Envelope bounds from Coulomb and oscillator tangents

(a) A particle in two dimensions has H = −∇² + V with V = r^(3/2)/2 + (1/2) ln r (ħ²/2m = 1). E(n, ℓ) is the level with n radial nodes and angular momentum ℓ. Enclose E(0, 2), E(1, 0) and E(1, 2).
(b) As in (a), with V = r^(3/2)/2 + 2 ln r.
(c) As in (a), with V = r^(3/2)/2 + 8 ln r.

Bounds are rounded outwards (lower ones down, upper ones up). Percentage gaps come from the rounded numbers as printed.

(a) Here V′ = 3√r/4 + 1/(2r), and
  (r²V′)′ = 15r^(3/2)/8 + 1/2 ≥ 0
  (V′/r)′ = −3/(8r^(3/2)) − 1/r³ ≤ 0
So V is convex in −1/r and concave in r². It lies above each tangent A − Z/r, with levels A − Z²/(2n + 2ℓ + 1)², and below each tangent B + ω²r², with levels B + ω(4n + 2ℓ + 2).

E(0, 2). The best Coulomb contact solves r³V′ = 25/2, near r = 2.11. At r = 289/144, Z = r²V′ = 1752785/331776 and A = V + rV′ = 28021/6912 + ln(289/144)/2, so E ≥ 28021/6912 + ln(289/144)/2 − (350557/331776)² > 3.28. For the oscillator r³V′ = 18 near 2.36. At r = 9/4, ω² = V′/(2r) = 97/324 and B = V − rV′/2 = 11/64 + ln(9/4)/2, so E ≤ 11/64 + ln(9/4)/2 + 6√(97/324) < 3.87.

E(1, 0). The best Coulomb contact solves r³V′ = 9/2, near r = 1.53. At r = 25/16, Z = r²V′ = 12575/4096 and A = V + rV′ = 753/256 + ln(25/16)/2, so E ≥ 753/256 + ln(25/16)/2 − (12575/12288)² > 2.11. For the oscillator r³V′ = 18 near 2.36. At r = 9/4, ω² = V′/(2r) = 97/324 and B = V − rV′/2 = 11/64 + ln(9/4)/2, so E ≤ 11/64 + ln(9/4)/2 + 6√(97/324) < 3.87.

E(1, 2). The best Coulomb contact solves r³V′ = 49/2, near r = 2.60. At r = 25/9, Z = r²V′ = 3575/324 and A = V + rV′ = 679/108 + ln(25/9)/2, so E ≥ 679/108 + ln(25/9)/2 − (3575/2268)² > 4.31. For the oscillator r³V′ = 50 near 3.22. At r = 49/16, ω² = V′/(2r) = 1157/4802 and B = V − rV′/2 = 215/512 + ln(49/16)/2, so E ≤ 215/512 + ln(49/16)/2 + 10√(1157/4802) < 5.89.

The bounds, and their gap as a share of the state's kinetic energy, are
level | lower | upper | numerical (uncertified) | kinetic energy (uncertified) | gap
E(0, 2) | 3.28 | 3.87 | 3.755 | 1.59 | 37%
E(1, 0) | 2.11 | 3.87 | 3.579 | 1.56 | 113%
E(1, 2) | 4.31 | 5.89 | 5.653 | 2.35 | 67%

(b) Here V′ = 3√r/4 + 2/r, and
  (r²V′)′ = 15r^(3/2)/8 + 2 ≥ 0
  (V′/r)′ = −3/(8r^(3/2)) − 4/r³ ≤ 0
So V is convex in −1/r and concave in r².

E(0, 2). The best Coulomb contact solves r³V′ = 25/2, near r = 1.81. At r = 16/9, Z = r²V′ = 544/81 and A = V + rV′ = 134/27 + 2 ln(16/9), so E ≥ 134/27 + 2 ln(16/9) − (544/405)² > 4.30. For the oscillator r³V′ = 18 near 2.06. At r = 9/4, ω² = V′/(2r) = 145/324 and B = V − rV′/2 = 2 ln(9/4) − 37/64, so E ≤ 2 ln(9/4) − 37/64 + 6√(145/324) < 5.06.

E(1, 0). The best Coulomb contact solves r³V′ = 9/2, near r = 1.22. At r = 49/36, Z = r²V′ = 45031/10368 and A = V + rV′ = 3443/864 + 2 ln(49/36), so E ≥ 3443/864 + 2 ln(49/36) − (45031/31104)² > 2.50. For the oscillator r³V′ = 18 near 2.06. At r = 9/4, ω² = V′/(2r) = 145/324 and B = V − rV′/2 = 2 ln(9/4) − 37/64, so E ≤ 2 ln(9/4) − 37/64 + 6√(145/324) < 5.06.

E(1, 2). The best Coulomb contact solves r³V′ = 49/2, near r = 2.30. At r = 9/4, Z = r²V′ = 1305/128 and A = V + rV′ = 199/32 + 2 ln(9/4), so E ≥ 199/32 + 2 ln(9/4) − (1305/896)² > 5.71. For the oscillator r³V′ = 50 near 2.94. At r = 25/9, ω² = V′/(2r) = 1773/5000 and B = V − rV′/2 = 2 ln(25/9) − 91/216, so E ≤ 2 ln(25/9) − 91/216 + 10√(1773/5000) < 7.58.

The bounds, and their gap as a share of the state's kinetic energy, are
level | lower | upper | numerical (uncertified) | kinetic energy (uncertified) | gap
E(0, 2) | 4.30 | 5.06 | 4.807 | 2.09 | 36%
E(1, 0) | 2.50 | 5.06 | 4.341 | 2.05 | 125%
E(1, 2) | 5.71 | 7.58 | 7.087 | 2.83 | 66%

(c) Here V′ = 3√r/4 + 8/r, and
  (r²V′)′ = 15r^(3/2)/8 + 8 ≥ 0
  (V′/r)′ = −3/(8r^(3/2)) − 16/r³ ≤ 0
So V is convex in −1/r and concave in r².

E(0, 2). The best Coulomb contact solves r³V′ = 25/2, near r = 1.18. At r = 121/100, Z = r²V′ = 4355153/400000 and A = V + rV′ = 7731/800 + 8 ln(121/100), so E ≥ 7731/800 + 8 ln(121/100) − (4355153/2000000)² > 6.44. For the oscillator r³V′ = 18 near 1.40. At r = 36/25, ω² = V′/(2r) = 2905/1296 and B = V − rV′/2 = 8 ln(36/25) − 473/125, so E ≤ 8 ln(36/25) − 473/125 + 6√(2905/1296) < 8.12.

E(1, 0). The best Coulomb contact solves r³V′ = 9/2, near r = 0.729. At r = 16/25, Z = r²V′ = 16768/3125 and A = V + rV′ = 216/25 + 8 ln(16/25), so E ≥ 216/25 + 8 ln(16/25) − (16768/9375)² > 1.87. For the oscillator r³V′ = 18 near 1.40. At r = 25/16, ω² = V′/(2r) = 2423/1250 and B = V − rV′/2 = 8 ln(25/16) − 1923/512, so E ≤ 8 ln(25/16) − 1923/512 + 6√(2423/1250) < 8.17.

E(1, 2). The best Coulomb contact solves r³V′ = 49/2, near r = 1.60. At r = 25/16, Z = r²V′ = 60575/4096 and A = V + rV′ = 2673/256 + 8 ln(25/16), so E ≥ 2673/256 + 8 ln(25/16) − (60575/28672)² > 9.54. For the oscillator r³V′ = 50 near 2.19. At r = 9/4, ω² = V′/(2r) = 337/324 and B = V − rV′/2 = 8 ln(9/4) − 229/64, so E ≤ 8 ln(9/4) − 229/64 + 10√(337/324) < 13.11.

The bounds, and their gap as a share of the state's kinetic energy, are
level | lower | upper | numerical (uncertified) | kinetic energy (uncertified) | gap
E(0, 2) | 6.44 | 8.12 | 7.291 | 4.61 | 36%
E(1, 0) | 1.87 | 8.17 | 5.753 | 4.56 | 138%
E(1, 2) | 9.54 | 13.11 | 11.584 | 5.16 | 69%